Weighted clusters for the spin-1/2 XXZ model on a bond-depleted triangular lattice, J = (1, 1, 1, 1), Δ = 2

Spins 1/2 sit on an infinite triangular lattice with 1/5 of its bonds removed. Its 2D cell has five sites (A1, A2, B, C1, C2), and A1(1,0) is A1 shifted by (1,0) cells. Each cell's twelve bonds form four symmetry classes:
class 1, J₁ = 1: A1–A1(1,0), A2–A2(1,0) (making chains)
class 2, J₂ = 1: B–C1, B–C1(−1,0), B–C2, B–C2(−1,0) (making one-dimensional strands)
class 3, J₃ = 1: A1–C2(0,−1), A1–C2(−1,−1), A2–C1, A2–C1(−1,0) (making chains)
class 4, J₄ = 1: A1–A2, A1–A2(−1,0) (making chains)
H = Σ J (SˣᵢSˣⱼ + SʸᵢSʸⱼ + Δ SᶻᵢSᶻⱼ) counts each bond once, with Δ = 2 and ħ = 1. Bound the ground-state energy per site, e.

Bounds are rounded outwards (lower ones down, upper ones up). Gaps and percentages come from the printed numbers.

Let t₁, t₂, t₃, t₄ be the means of ⟨SˣSˣ + SʸSʸ⟩ over each class and z₁, z₂, z₃, z₄ those of ⟨SᶻSᶻ⟩ over each class. Then e = 0.4 t₁ + 0.8 t₂ + 0.8 t₃ + 0.4 t₄ + 0.8 z₁ + 1.6 z₂ + 1.6 z₃ + 0.8 z₄. One bond splits by its total Sᶻ, with levels −1, 0, 0.5. Term by term, e ≥ −(12/5) × 1 = −2.4000.

Any state bounds e from above. These repeat a unit along the given cell vectors, perhaps with commuting or disjoint gates on top, so that interval arithmetic can evaluate them on the infinite lattice.
optimized unit | repeated by | e ≤
ten unentangled spins | (1,0) (1,−2) | −0.8 + 10⁻⁶
ten spins with 24 commuting gates exp(−iθSᶻSᶻ), one a bond, in local axes | (1,0) (1,−2) | −0.8995
two 10-site clusters | (2,0) (0,2) | −0.8778
two 10-site clusters joined by five 4-site gates | (2,0) (0,2) | −0.9044

For Anderson's cluster bound, spread one cell's total couplings, 2 for t₁, 4 for t₂, 4 for t₃, 2 for t₄, 4 for z₁, 8 for z₂, 8 for z₃ and 4 for z₄, over the matching terms in a cluster, to make an operator W. Averaged over its symmetry copies, ⟨W⟩ = 5e in the ground state, so e ≥ λ/5 for its lowest eigenvalue λ. The weights can be tuned, and other terms added with weights that cancel over equivalent places, since neither changes that average. These are five of 38 clusters tried with tuned weights, each the best trade-off of bound and simplicity in its size range, except IV, picked as a weaker contrast:
I, C1 with its four neighbours and two further sites: C1, B, B(1,0), C2, A2, A2(1,0), A1(1,0)
II, C1 with its four neighbours and four further sites: C1, B, B(1,0), C2, A2, A2(1,0), A1(1,0), A1, A1(2,0)
III, a square with its eight neighbours: A1, C2(0,−1), B(0,−1), C2(−1,−1), A1(1,0), A1(−1,0), A2, A2(−1,0), B(1,−1), B(−1,−1), C1(0,−1), C1(−1,−1)
IV, a triangle with seven of its nine neighbours and two further sites: A1, A1(1,0), C2(0,−1), A2, A2(1,0), A2(−1,0), A1(−1,0), A1(2,0), C2(1,−1), C2(−1,−1), B(−1,−1), B(2,−1)
V, a square with its eight neighbours and two further sites: A1, C2(0,−1), B(0,−1), C2(−1,−1), A1(1,0), A1(−1,0), A2, A2(−1,0), B(1,−1), B(−1,−1), C1(0,−1), C1(−1,−1), A2(1,0), A2(−2,0)

The table has certified lower bounds on e, with the number of free weights in brackets. The gap is from a row's best bound to the best trial state's energy, relative to that energy's magnitude, 0.9044.
cluster | sites | bonds by class | equal weights | tuned weights | added pair terms | added four-site terms | gap | seconds
I | 7 | 1+4+2+2 | −1.0263 | −0.9700 (2) | none free | −0.9689 (3) | 7.1% | 0.2
II | 9 | 3+4+2+4 | −1.1125 | −0.9540 (6) | −0.9538 (8) | not run | 5.5% | 0.4
III | 12 | 3+8+4+4 | −1.0230 | −0.9263 (12) | −0.9214 (24) | not run | 1.9% | 3
IV | 12 | 5+2+6+6 | −1.2572 | −1.1296 (12) | −1.1257 (22) | not run | 24% | 2
V | 14 | 5+8+4+6 | −1.0489 | −0.9238 (16) | −0.9166 (40) | not run | 1.3% | 27
On V, tuned weights close 87% of the gap from −1.0489 and added pair terms 5.0%. The 9 sites of II beat the 12 of IV by 0.1719.

Number the sites of II from 1 to 9. Each row's terms share its weight evenly.
for | terms | equal weight | mean in a ground state of that W | tuned weight
t₁ | 5–6 | 2/3 | 0.057 | 1.54
t₁ | 7–8, 7–9 | 4/3 | −0.338 | 0.46
t₂ | 1–2, 1–3 | 2 | −0.081 | 3.28
t₂ | 2–4, 3–4 | 2 | −0.232 | 0.72
t₃ | 1–5, 1–6 | 4 | −0.217 | 4
t₄ | 5–7, 6–7 | 1 | 0.020 | 1.34
t₄ | 5–8, 6–9 | 1 | −0.095 | 0.66
z₁ | 5–6 | 4/3 | 0.185 | 2.05
z₁ | 7–8, 7–9 | 8/3 | −0.155 | 1.95
z₂ | 1–2, 1–3 | 4 | −0.172 | 8.03
z₂ | 2–4, 3–4 | 4 | −0.217 | −0.03
z₃ | 1–5, 1–6 | 8 | −0.211 | 8
z₄ | 5–7, 6–7 | 2 | 0.050 | 1.81
z₄ | 5–8, 6–9 | 2 | −0.138 | 2.19
Equal weights let z₁ be −0.155 on 7–8 but 0.185 on the equivalent 5–6. Tuning gives these two terms the weights 0.98 and 2.1, and both means become 0.135 in a mixture of the tuned W's lowest states. For total Sᶻ = 1/2, 3/2, 5/2, 7/2, 9/2, W's lowest levels are −4.7713, −4.7375, −4.5451, −2.5961, 6.0000. With these rounded weights, interval Cholesky factorization proves W ≥ −4.7713, so e ≥ −0.9543. The table's −0.9540 comes from a separate certificate, with the weights tuned to seven decimals.

The best lower bound is the table's entry for V with added pair terms, whose certificate isn't printed. So −0.9166 ≤ e ≤ −0.9044, which is 0.1044 to 0.1166 below the unentangled state's −0.8. Diagonalizing 15 sites with periods (3,0) (1,−1) gives an uncertified −0.8038, which the upper bound rules out for the infinite lattice.
uncertified mean | optimum of cluster V | best trial state | difference × coefficient in e
t₁ | 0.0227 | 0.0291 | 0.0026
t₂ | −0.0994 | −0.0748 | 0.0197
t₃ | −0.1187 | −0.1066 | 0.0097
t₄ | −0.1598 | −0.1436 | 0.0065
z₁ | 0.1622 | 0.1841 | 0.0175
z₂ | −0.2157 | −0.2251 | −0.0150
z₃ | −0.1980 | −0.2102 | −0.0195
z₄ | −0.1939 | −0.2056 | −0.0094
The last column adds up to 0.0121, which differs from cluster V's gap of 0.0122 owing to rounding.

Retuning cluster III, without added terms, at other values of Δ gives these bounds, beside some of its uncertified means:
Δ | e ≥ | z₁ | z₂ | z₃ | z₄
0.5 | −0.5525 | 0.02 | −0.07 | −0.08 | −0.10
1 | −0.6429 | 0.04 | −0.12 | −0.11 | −0.12
1.5 | −0.7695 | 0.10 | −0.17 | −0.16 | −0.15
2.5 | −1.1004 | 0.18 | −0.23 | −0.21 | −0.21
3 | −1.2835 | 0.20 | −0.23 | −0.22 | −0.22
4 | −1.6628 | 0.22 | −0.24 | −0.23 | −0.23
Used as a trial state at another Δ, the original ground state has energy e + (0.4 z₁ + 0.8 z₂ + 0.8 z₃ + 0.4 z₄)(Δ − 2), which can't be below that row's bound. Since e ≤ −0.9044, Δ = 3 gives 0.4 z₁ + 0.8 z₂ + 0.8 z₃ + 0.4 z₄ ≥ (−1.2835 + 0.9044)/1 ≥ −0.380 and Δ = 1.5 gives 0.4 z₁ + 0.8 z₂ + 0.8 z₃ + 0.4 z₄ ≤ (−0.7695 + 0.9044)/(−0.5) ≤ −0.269.